Moments of a positive wave function for a linear rotor in an axial field

(a) A linear rotor has H = L² + V with V = −4 cos θ, in units of its rotational constant. E₀ is its lowest energy. Enclose E₀ by the method of Handy and Bessis, with no trial state.
(b) As in (a), with V = −4 cos θ − 9 cos²θ.

Bounds are rounded outwards (lower ones down, upper ones up). Gaps and percentages come from the rounded numbers as printed.

(a) The ground state has no node, so work among functions of θ alone. Here ∇²ψ = ψ″ + ψ′ cot θ, with weight sin θ. With c = cos θ ∈ [−1, 1], V = −4c.

The lowest eigenfunction ψ is positive, so μₙ = (cⁿ, ψ) are moments of a positive measure; set μ₀ = 1. Moving H onto the test function gives Eμₙ = (Hcⁿ, ψ), which fixes each next moment.

Eμ₀ = −4μ₁ gives μ₁ = −E/4. As 1 − c ≥ 0, μ₀ − μ₁ ≥ 0, that is E ≥ −4. As c + 1 ≥ 0, μ₀ + μ₁ ≥ 0, that is E ≤ 4.

Eμ₁ = 2μ₁ − 4μ₂ gives μ₂ = (E² − 2E)/16. As (c + 1)(1 − c) ≥ 0, μ₀ − μ₂ ≥ 0, that is −E² + 2E + 16 ≥ 0. Its real zeros are near −3.123 and 5.12. It is negative on [−4, −3.2], so E₀ > −3.2. By Cauchy–Schwarz, μ₀μ₂ − μ₁² ≥ 0, that is E ≤ 0.

Eμ₂ = −2μ₀ + 6μ₂ − 4μ₃ gives μ₃ = (−E³ + 8E² − 12E − 32)/64. By Cauchy–Schwarz with weight 1 − c, (μ₀ − μ₁)(μ₂ − μ₃) − (μ₁ − μ₂)² ≥ 0, that is −E³ − 4E² + 12E + 32 ≥ 0. Its real zeros are near −5.12, −2.0000 and 3.12. It is negative on [−3.2, −2.01], so E₀ > −2.01. By Cauchy–Schwarz with weight 1 + c, (μ₀ + μ₁)(μ₂ + μ₃) − (μ₁ + μ₂)² ≥ 0, that is −E³ + 8E² − 12E − 32 ≥ 0. Its real zero is near −1.3179. It is negative on [−1.31, 0], so E₀ < −1.31.

Eμ₃ = −6μ₁ + 12μ₃ − 4μ₄ gives μ₄ = (E⁴ − 20E³ + 108E² − 16E − 384)/256. By Cauchy–Schwarz with weight 1 − c², (μ₀ − μ₂)(μ₂ − μ₄) − (μ₁ − μ₃)² ≥ 0, that is −3E⁵ + 30E⁴ + 12E³ − 696E² + 384E + 2560 ≥ 0. Its real zeros are near −4.03, −1.76062 and 2.65. It is negative on [−2.01, −1.761], so E₀ > −1.761. By Cauchy–Schwarz with weight c², μ₂μ₄ − μ₃² ≥ 0, that is −3E⁵ + 30E⁴ − 52E³ + 8E² − 512 ≥ 0. Its real zeros are near −1.64780, 3.19 and 7.77. It is negative on [−1.647, −1.31], so E₀ < −1.647.

Eμ₄ = −12μ₂ + 20μ₄ − 4μ₅ gives μ₅ = (−E⁵ + 40E⁴ − 508E³ + 1984E² + 448E − 7680)/1024. As (c + 1)²(1 − c)³ ≥ 0, μ₀ − μ₁ − 2μ₂ + 2μ₃ + μ₄ − μ₅ ≥ 0, that is E⁵ − 36E⁴ + 396E³ − 1424E² − 384E + 6144 ≥ 0. Its real zeros are near −1.74764, 3.12, 7.29, 8.00 and 19.3. It is negative on [−1.761, −1.748], so E₀ > −1.748.

Eμ₅ = −20μ₃ + 30μ₅ − 4μ₆ gives μ₆ = (E⁶ − 70E⁵ + 1708E⁴ − 16904E³ + 56512E² + 24960E − 220160)/4096. As (c + 1)³(1 − c)³ ≥ 0, μ₀ − 3μ₂ + 3μ₄ − μ₆ ≥ 0, that is −E⁶ + 70E⁵ − 1660E⁴ + 15944E³ − 52096E² − 24192E + 205824 ≥ 0. Its real zeros are near −1.709676, 2.64, 6.51, 11.7, 18.4 and 32.4. It is negative on [−1.748, −1.7097], so E₀ > −1.7097. As (c + 1)²(1 − c)⁴ ≥ 0, μ₀ − 2μ₁ − μ₂ + 4μ₃ − μ₄ − 2μ₅ + μ₆ ≥ 0, that is E⁶ − 62E⁵ + 1372E⁴ − 12776E³ + 40704E² + 21120E − 156672 ≥ 0. Its real zeros are near −1.699260, 2.52, 6.43 and 24.3. It is negative on [−1.6992, −1.647], so E₀ < −1.6992.

So −1.7097 ≤ E₀ ≤ −1.6992, a gap of 0.46% of the zero-point energy (2.30). Numerically (uncertified) E₀ ≈ −1.70486. On the same scale the lower bounds −4.0000, −3.2000, −2.0100, −1.7610, −1.7480 and −1.7097 miss it by 100%, 65%, 13%, 2.4%, 1.9% and 0.21%, and the upper bounds 4.0000, 0.0000, −1.3100, −1.6470 and −1.6992 by 248%, 74%, 17%, 2.5% and 0.25%.

(b) With c = cos θ ∈ [−1, 1], V = −9c² − 4c.

The lowest eigenfunction ψ is positive, so μₙ = (cⁿ e^(3c), ψ) are moments of a positive measure; set μ₀ = 1. Moving H onto the test function gives Eμₙ = (H(cⁿ e^(3c)), ψ), which fixes each next moment.

Eμ₀ = 2μ₁ − 9μ₀ gives μ₁ = (E + 9)/2. As c + 1 ≥ 0, μ₀ + μ₁ ≥ 0, that is E ≥ −11. As 1 − c ≥ 0, μ₀ − μ₁ ≥ 0, that is E ≤ −7.

Eμ₁ = −6μ₀ − 7μ₁ + 8μ₂ gives μ₂ = (E² + 16E + 75)/16. By Cauchy–Schwarz, μ₀μ₂ − μ₁² ≥ 0, that is −3E² − 56E − 249 ≥ 0. Its real zeros are near −11.4 and −7.30575. It is negative on [−7.305, −7], so E₀ < −7.305.

Eμ₂ = −2μ₀ − 12μ₁ − 3μ₂ + 14μ₃ gives μ₃ = (E³ + 19E² + 219E + 1121)/224. By Cauchy–Schwarz with weight 1 + c, (μ₀ + μ₁)(μ₂ + μ₃) − (μ₁ + μ₂)² ≥ 0, that is −3E⁴ − 160E³ − 2866E² − 21216E − 55739 ≥ 0. Its real zeros are near −26.0, −11.3, −9.067 and −6.97. It is negative on [−11, −9.1], so E₀ > −9.1. By Cauchy–Schwarz with weight 1 − c, (μ₀ − μ₁)(μ₂ − μ₃) − (μ₁ − μ₂)² ≥ 0, that is −3E⁴ − 64E³ − 370E² − 192E + 1925 ≥ 0. Its real zeros are near −11.6, −7.336743, −4.23 and 1.79. It is negative on [−7.3367, −7.305], so E₀ < −7.3367.

Eμ₃ = −6μ₁ − 18μ₂ + 3μ₃ + 20μ₄ gives μ₄ = (E⁴ + 16E³ + 414E² + 5168E + 21585)/4480. By Cauchy–Schwarz with weight 1 − c², (μ₀ − μ₂)(μ₂ − μ₄) − (μ₁ − μ₃)² ≥ 0, that is −3E⁶ − 156E⁵ − 2607E⁴ − 16488E³ − 20937E² + 107844E + 113915 ≥ 0. Its real zeros are near −26.8, −11.3, −8.0136, −7.14, −0.992 and 2.21. It is negative on [−9.1, −8.02], so E₀ > −8.02. As (1 − c)⁴ ≥ 0, μ₀ − 4μ₁ + 6μ₂ − 4μ₃ + μ₄ ≥ 0, that is E⁴ − 64E³ + 574E² + 5568E − 18255 ≥ 0. Its real zeros are near −7.339211, 2.73, 18.0 and 50.6. It is negative on [−7.3392, −7.3367], so E₀ < −7.3392.

Eμ₄ = −12μ₂ − 24μ₃ + 11μ₄ + 26μ₅ gives μ₅ = (E⁵ + 5E⁴ + 718E³ + 13094E² + 123617E + 552645)/116480. As (c + 1)(1 − c)⁴ ≥ 0, μ₀ − 3μ₁ + 2μ₂ + 2μ₃ − 3μ₄ + μ₅ ≥ 0, that is E⁵ − 73E⁴ + 510E³ + 15122E² + 6513E − 329145 ≥ 0. Its real zeros are near −7.7467, −7.04, 4.33, 23.1 and 60.4. It is negative on [−8.02, −7.75], so E₀ > −7.75. As (1 − c)⁵ ≥ 0, μ₀ − 5μ₁ + 10μ₂ − 10μ₃ + 5μ₄ − μ₅ ≥ 0, that is −E⁵ + 125E⁴ − 3838E³ + 14726E² + 283023E − 620115 ≥ 0. Its real zeros are near −7.342975, 2.08, 13.9, 36.7 and 79.7. It is negative on [−7.3429, −7.3392], so E₀ < −7.3429.

So −7.7500 ≤ E₀ ≤ −7.3429, a gap of 7.2% of the zero-point energy (5.65). Numerically (uncertified) E₀ ≈ −7.34593. On the same scale the lower bounds −11.0000, −9.1000, −8.0200 and −7.7500 miss it by 65%, 31%, 12% and 7.2%, and the upper bounds −7.0000, −7.3050, −7.3367, −7.3392 and −7.3429 by 6.1%, 0.72%, 0.16%, 0.12% and 0.054%.